Ising model on the square-octagon lattice, with J₁, J₂, J₃, J₅ and J₆′

The infinite square-octagon lattice consists of the integer points (x, y) with exactly one coordinate divisible by 3, with metric R² = x² + y². Each site has a spin σ = ±1, and H = Σ J σᵢσⱼ, counting each pair once, with couplings labelled by symmetry class.

class | R² | example | pairs per site
1 | 1 | (1,0) to (2,0) | 1/2
2 | 2 | (1,0) to (0,1) | 1
3 | 4 | (−1,0) to (1,0) | 1/2
5 | 8 | (2,0) to (0,2) | 1
6′ | 9 | (0,1) to (3,1) | 1

Bound the ground-state energy per site, E₀, for (J₁, J₂, J₃, J₅, J₆′) = (−5, −2, 3, 2, −1), (12, 2, 2, −1, 3), (−10, −3, −2, 1, 2), (5, −5, −4, 5, 3) and (5, −2, −2, 1, −1).

With spatial averages C = ⟨σᵢσⱼ⟩, the energy per site is E = (1/2)J₁C₁ + J₂C₂ + (1/2)J₃C₃ + J₅C₅ + J₆′C₆′. An inequality that holds in every state of a small cluster can be averaged over all the cluster's symmetry images. That makes it a linear constraint on these moments in any configuration, periodic or not. Below, a, b, c, … are the values on a cluster's sites, in order, and brackets give the classes of their pairs. Each step adds a constraint that the last optimum violates, and minimizes E again. The steps were picked from a wider search, with the final certificate known.

For (−5, −2, 3, 2, −1), E = −(5/2)C₁ − 2C₂ + (3/2)C₃ + 2C₅ − C₆′. Term by term, E ≥ −9 at the moments (C₁, C₂, C₃, C₅, C₆′) = (1, 1, −1, −1, 1).
On the right triangle a (−1,0), b (1,0), c (0,1) [ac, bc in class 2; ab in 3], ⟨(a+b−c)²⟩ = 3 − 4C₂ + 2C₃ ≥ 1, as the sum is odd, so L₁ = 1 − 2C₂ + C₃ ≥ 0. It was −2 at the last optimum; now linear programming gives E ≥ −7 at (1, 0, −1, −1, 1).
On the 4-site cluster a (2,0), b (1,0), c (0,1), d (0,2) [ab, cd in 1; bc in 2; da in 5], one of a = b, b = c, c = d, d ≠ a must fail. Their failure rates obey 2(1 − C₁)/2 + (1 − C₂)/2 + (1 + C₅)/2 ≥ 1, or L₂ = 2 − 2C₁ − C₂ + C₅ ≥ 0. It was −1; now E ≥ −23/4 at (1/2, 0, −1, −1, 1).
On a (1,0), b (0,1), c (3,1), d (1,3) [ab in 2; cd in 5; bc, da in 6′], one of a = b, b = c, c ≠ d, d = a must fail. Their failure rates obey (1 − C₂)/2 + 2(1 − C₆′)/2 + (1 + C₅)/2 ≥ 1, or L₃ = 2 − C₂ + C₅ − 2C₆′ ≥ 0. It was −1; now E ≥ −21/4 at (1/2, 0, −1, −1, 1/2).
On a (1,0), b (2,0), c (0,2), d (−3,2), e (−1,0) [ab in 1; ea in 3; bc, de in 5; cd in 6′], one of a = b, b ≠ c, c = d, d ≠ e, e ≠ a must fail. Their failure rates obey (1 − C₁)/2 + 2(1 + C₅)/2 + (1 − C₆′)/2 + (1 + C₃)/2 ≥ 1, or L₄ = 3 − C₁ + C₃ + 2C₅ − C₆′ ≥ 0. It was −1; now E ≥ −5 at (1, 0, −1, 0, 1).
The certificate is E + 5 = (3/4)L₁ + (1/2)L₂ + (3/4)L₄ + (3/4)(1 − C₁) + (1/4)(1 − C₆′), in which no term is negative. From above, a search of periodic cells suggests σ = −1 only at (1,0), (2,0), (0,1), (3,1), (0,2), (3,2), (1,3), (2,3), with periods (6,0), (0,6) (16-site cell). Per cell 0 of 8, 8 of 16, 8 of 8, 8 of 16 and 0 of 16 pairs are antiparallel, which matches the optimum, so E₀ = −5.
Relative to the ordering energy (a uniformly random configuration’s energy minus this one’s), 5, the gap went 80%, 40%, 15%, 5.0%, 0, and dropping one constraint reopens it to 10% (L₁), 12% (L₂) or 5.0% (L₄). For general couplings the multipliers are (J₃ − J₂ − J₅)/4 on L₁, (J₅ − J₂ − J₃)/2 on L₂, (J₂ + J₃ + J₅)/4 on L₄, (3J₂ + 3J₃ − 2J₁ − 5J₅)/4 on (1 − C₁) and (−J₂ − J₃ − J₅ − 4J₆′)/4 on (1 − C₆′). Varying J₂ alone, the proof holds for −3 ≤ J₂ ≤ −1.

For (12, 2, 2, −1, 3), E = 6C₁ + 2C₂ + C₃ − C₅ + 3C₆′. With L₁ to L₄, E ≥ −13 at (−1, −1, −1, 1, −1).
On the sites of L₁, (a+b+c)² ≥ 1 gives L₅ = 1 + 2C₂ + C₃ ≥ 0. It was −2; now E ≥ −11 at (−1, −1, 1, 1, −1).
On a (1,3), b (3,1), c (0,1), d (1,0) [cd in 2; ab in 5; bc, da in 6′], one of a = b, b ≠ c, c ≠ d, d ≠ a must fail. Their failure rates obey (1 − C₅)/2 + 2(1 + C₆′)/2 + (1 + C₂)/2 ≥ 1, or L₆ = 2 + C₂ − C₅ + 2C₆′ ≥ 0. It was −2; now E ≥ −10 at (−1, 0, −1, 0, −1).
The certificate is E + 10 = (1/2)L₅ + L₆ + 6(1 + C₁) + (1/2)(1 + C₃) + (1 + C₆′). Take σ = −1 only at (3,−1), (1,0), (4,0), (0,1), (3,2), (−1,3), (2,3), (0,4), with periods (6,0), (0,6) (16-site cell). Per cell 8 of 8, 8 of 16, 8 of 8, 8 of 16 and 16 of 16 pairs are antiparallel, which matches the optimum, so E₀ = −10.
Relative to the ordering energy, 10, the gap went 30%, 10%, 0, and dropping one constraint reopens it to 10% (L₅) or 10% (L₆). As C₂ = (1/2)L₅ − (1/2)(1 + C₃), any configuration within ε of E₀ has −ε ≤ C₂ ≤ ε.

For (−10, −3, −2, 1, 2), E = −5C₁ − 3C₂ − C₃ + C₅ + 2C₆′. With L₁ to L₆, E ≥ −10 at (1, 1, 1, 1, −1).
On a (1,0), b (2,0), c (3,1), d (0,1) [ab in 1; bc, da in 2; cd in 6′], one of a = b, b = c, c ≠ d, d = a must fail. Their failure rates obey (1 − C₁)/2 + 2(1 − C₂)/2 + (1 + C₆′)/2 ≥ 1, or L₇ = 2 − C₁ − 2C₂ + C₆′ ≥ 0. It was −2; now E ≥ −8 at (1, 0, 1, 0, −1).
The certificate is E + 8 = L₂ + L₇ + 2(1 − C₁) + (1 − C₃) + (1 + C₆′). Take σ = −1 only at (0,−1), (−1,0), (1,0), (2,0), (4,0), (0,1), (0,2), (0,4), with periods (6,0), (0,6) (16-site cell). Per cell 0 of 8, 8 of 16, 0 of 8, 8 of 16 and 16 of 16 pairs are antiparallel, which matches the optimum, so E₀ = −8.
Relative to the ordering energy, 8, the gap went 25%, 0, and dropping one constraint reopens it to 13% (L₂) or 25% (L₇). The simpler choice of σ = −1 only where x − y ≡ 1, 2 mod 6 (8-site cell) has moments (1, 0, −1, 0, −1), so the certificate's nonzero term is 1 − C₃ = 2, and it lies 2 above the lower bound.

For (5, −5, −4, 5, 3), E = (5/2)C₁ − 5C₂ − 2C₃ + 5C₅ + 3C₆′. With L₁ to L₇, E ≥ −35/2 at (−1, 1, 1, −1, −1).
On the sites of L₃, one of a = b, b ≠ c, c ≠ d, d ≠ a must fail. Their failure rates obey (1 − C₂)/2 + 2(1 + C₆′)/2 + (1 + C₅)/2 ≥ 1, or L₈ = 2 − C₂ + C₅ + 2C₆′ ≥ 0. It was −2; now E ≥ −29/2 at (−1, 1, 1, −1, 0).
On a (1,0), b (0,1), c (0,2), d (2,0) [bc, da in 1; ab in 2; cd in 5], one of a = b, b ≠ c, c ≠ d, d ≠ a must fail. Their failure rates obey (1 − C₂)/2 + 2(1 + C₁)/2 + (1 + C₅)/2 ≥ 1, or L₉ = 2 + 2C₁ − C₂ + C₅ ≥ 0. It was −2; now E ≥ −12 at (0, 1, 1, −1, 0).
The certificate is E + 12 = (3/2)L₈ + (5/4)L₉ + (9/4)(1 − C₂) + 2(1 − C₃) + (9/4)(1 + C₅). Take σ = −1 only where y ≡ 0, 1, 5 mod 6 (8-site cell). Per cell 2 of 4, 0 of 8, 0 of 4, 8 of 8 and 4 of 8 pairs are antiparallel, which matches the optimum, so E₀ = −12.
Relative to the ordering energy, 12, the gap went 46%, 21%, 0, and dropping one constraint reopens it to 13% (L₈) or 21% (L₉). For general couplings the multipliers are J₆′/2 on L₈, J₁/4 on L₉, (−J₁ − 4J₂ − 2J₆′)/4 on (1 − C₂), −J₃/2 on (1 − C₃) and (4J₅ − J₁ − 2J₆′)/4 on (1 + C₅). Varying J₃ alone, the proof holds for J₃ ≤ 0.

For (5, −2, −2, 1, −1), E = (5/2)C₁ − 2C₂ − C₃ + C₅ − C₆′. With L₁ to L₉, E ≥ −11/2 at (−1, 1, 1, 1, 1).
On a (1,0), b (0,1), c (3,1), d (2,0) [da in 1; ab, cd in 2; bc in 6′], one of a = b, b = c, c = d, d ≠ a must fail. Their failure rates obey 2(1 − C₂)/2 + (1 − C₆′)/2 + (1 + C₁)/2 ≥ 1, or L₁₀ = 2 + C₁ − 2C₂ − C₆′ ≥ 0. It was −2; now E ≥ −9/2 at (−1, 0, 1, 0, 1).
The certificate is E + 9/2 = (1/4)L₃ + (3/4)L₉ + (1/2)L₁₀ + (1/2)(1 + C₁) + (1 − C₃). Take σ = −1 only at (0,−1), (3,−1), (−1,0), (1,0), (0,1), (3,1), (−1,3), (1,3), with periods (6,0), (0,6) (16-site cell). Per cell 8 of 8, 8 of 16, 0 of 8, 8 of 16 and 0 of 16 pairs are antiparallel, which matches the optimum, so E₀ = −9/2.
Relative to the ordering energy, 9/2, the gap went 22%, 0, and dropping one constraint reopens it to 22% (L₉) or 22% (L₁₀). Dropping just L₃ costs nothing. For general couplings the multipliers are (J₂ + J₅ − 2J₆′)/4 on L₃, (3J₅ + 2J₆′ − J₂)/4 on L₉, (−J₂ − J₅)/2 on L₁₀, (J₁ + 2J₂ − 2J₅ − 2J₆′)/2 on (1 + C₁) and −J₃/2 on (1 − C₃). Varying J₃ alone, the proof holds for J₃ ≤ 0. Above 0 the structure is beaten by σ = −1 only where x + y ≡ 1 mod 3 (4-site cell), with moments (−1, 0, −1, 0, 1).

The searches whose results were kept took 0.3 s.